Free energy of the spin-½ XXZ model on the hyperkagome lattice with two types of bond at T = 12

The infinite hyperkagome lattice has sites A to F in each cell (x,y,z). With a bare letter meaning cell 0, the bonds of type 1 are the translates of A–B(1,0,0), A–C, A–D, A–F(0,0,−1), B–C, B–E, B–F(−1,0,−1), C–D and C–E; those of type 2 are the translates of D–E(0,−1,0), D–F and E–F(0,1,0). Each site has Pauli matrices X, Y, Z, and H is the sum of −XᵢXⱼ − YᵢYⱼ − 4 ZᵢZⱼ over bonds of type 1 and −(1/2) XᵢXⱼ − (1/2) YᵢYⱼ − 2 ZᵢZⱼ over bonds of type 2. Bound f = −T ln tr e^(−H/T) per site.

Bounds are rounded outwards (lower ones down, upper ones up). Gaps and their scale Δ come from the printed numbers, and Δ is rounded up.

Cover the lattice with copies of a tile of N sites. The product of their Gibbs states gives Nf ≤ −T ln tr e^(−H_tile/T) + ⟨cut bonds⟩ (Gibbs–Bogoliubov).

The tile 1 = F(0,0,−1), 2 = A, 3 = B, 4 = C, 5 = D, 6 = E has the trace 2e^(7/3) + 2e^(1.69) + 2e^(1.21) + 2e^(1.06) + 2e^(1.06) + … ≈ 102.98, and the cut bonds average zero, so f ≤ −9.2690.

These are the bounds from the tiles found to keep the most squared coupling, with times that leave out that search.
N | bonds kept | f ≤ | time
6 | 7 of 12 | −9.2690 | 0.02 s
12 | 16 of 24 | −9.4168 | 2 s

Now order the sites by z, then y, then x, then letter. Give each a shield, a few earlier sites, and let h be its bonds to earlier sites. By strong subadditivity, f is at least the mean over sites of ⟨h⟩ − T[S(site and shield) − S(shield)]. Each term alone is at least −T ln λmax(R), where R is e^(−h/T) traced over the site.
A has the earlier neighbour F(0,0,−1), and R = 2.122. Its shield then grows by E(0,−1,0), A(−1,0,0), F(−1,0,−1), F(1,0,−1).
B has the earlier neighbours A(−1,0,0), F(−1,0,−1), and R has eigenvalues 2.000, 2.045, 2.479 (×2). Its shield then grows by A, E(0,−1,0), F(0,1,−1).
C has the earlier neighbours B, A, and R has eigenvalues 2.000, 2.045, 2.479 (×2). Its shield then grows by E(0,−1,0), F(0,1,−1), F(−1,1,−1).
D has the earlier neighbours C, A, E(0,−1,0), and R has eigenvalues 2.031 (×2), 2.075 (×2), 2.280 (×2), 2.756 (×2). Its shield then grows by F(−1,0,0), E(1,−1,0).
E has the earlier neighbours C, B, and R has eigenvalues 2.000, 2.045, 2.479 (×2). Its shield then grows by F(0,1,−1), F(−1,1,−1), E(−1,0,0).
F has the earlier neighbours D, E(0,−1,0), and R has eigenvalues 2.000, 2.012, 2.118 (×2). Its shield then grows by F(−1,0,0), E(1,−1,0), F(−1,−1,0).
So −2 ln(2.122 × 2.479 × 2.479 × 2.756 × 2.479 × 2.118) gives f ≥ −10.49. The Markov entropy decomposition instead minimizes that mean over density matrices that agree wherever their images under H's symmetries overlap, with shields grown to k sites. Its gap to the best tiling's f ≤ −9.4168 is given relative to Δ = 1.38, the most that the best lower bound lets f lie below −T ln 2.
k | unknown averages | f ≥ | gap/Δ | time
1 | 23 | −9.9661 | 40% | 0.4 s
2 | 25 | −9.9611 | 39% | 0.4 s
3 | 100 | −9.8063 | 28% | 0.5 s
4 | 343 | −9.7193 | 22% | 1 s
5 | 1518 | −9.6953 | 20% | 8 s

These are some uncertified averages in the density matrices that attain those bounds, with a dash where none of them holds the sites.
average | k = 1 | k = 2 | k = 5
⟨XX⟩ on A, B(1,0,0) | 0.025 | 0.025 | 0.043
⟨ZZ⟩ on A, B(1,0,0) | 0.564 | 0.564 | 0.427
⟨XX⟩ on A, D | 0.046 | 0.042 | 0.048
⟨ZZ⟩ on A, D | 0.450 | 0.454 | 0.418
⟨XX⟩ on D, E(0,−1,0) | 0.031 | 0.030 | 0.032
⟨ZZ⟩ on D, E(0,−1,0) | 0.345 | 0.326 | 0.224
⟨ZZ⟩ on A, E(0,−1,0) | 0.588 | 0.365 | 0.178
⟨ZZ⟩ on F(0,0,−1), E(0,−1,0) | – | 0.789 | 0.189
⟨ZZ⟩ on B, A | 0.985 | 0.986 | 0.214

With translations as the only lattice symmetry, k = 3 gives −9.8381. For comparison, the high-temperature series −T ln 2 − (117/8)T⁻¹ − (225/8)T⁻² + (5729/64)T⁻³ is no bound. It is set beside the bounds on f here.
T | k = 3 ≥ | tiles ≤ | series
48 | −33.592 | −33.529 | −33.587
24 | −17.312 | −17.167 | −17.287
12 | −9.807 | −9.416 | −9.680
6 | −7.300 | −6.310 | −6.963
3 | −7.005 | −5.546 | −6.764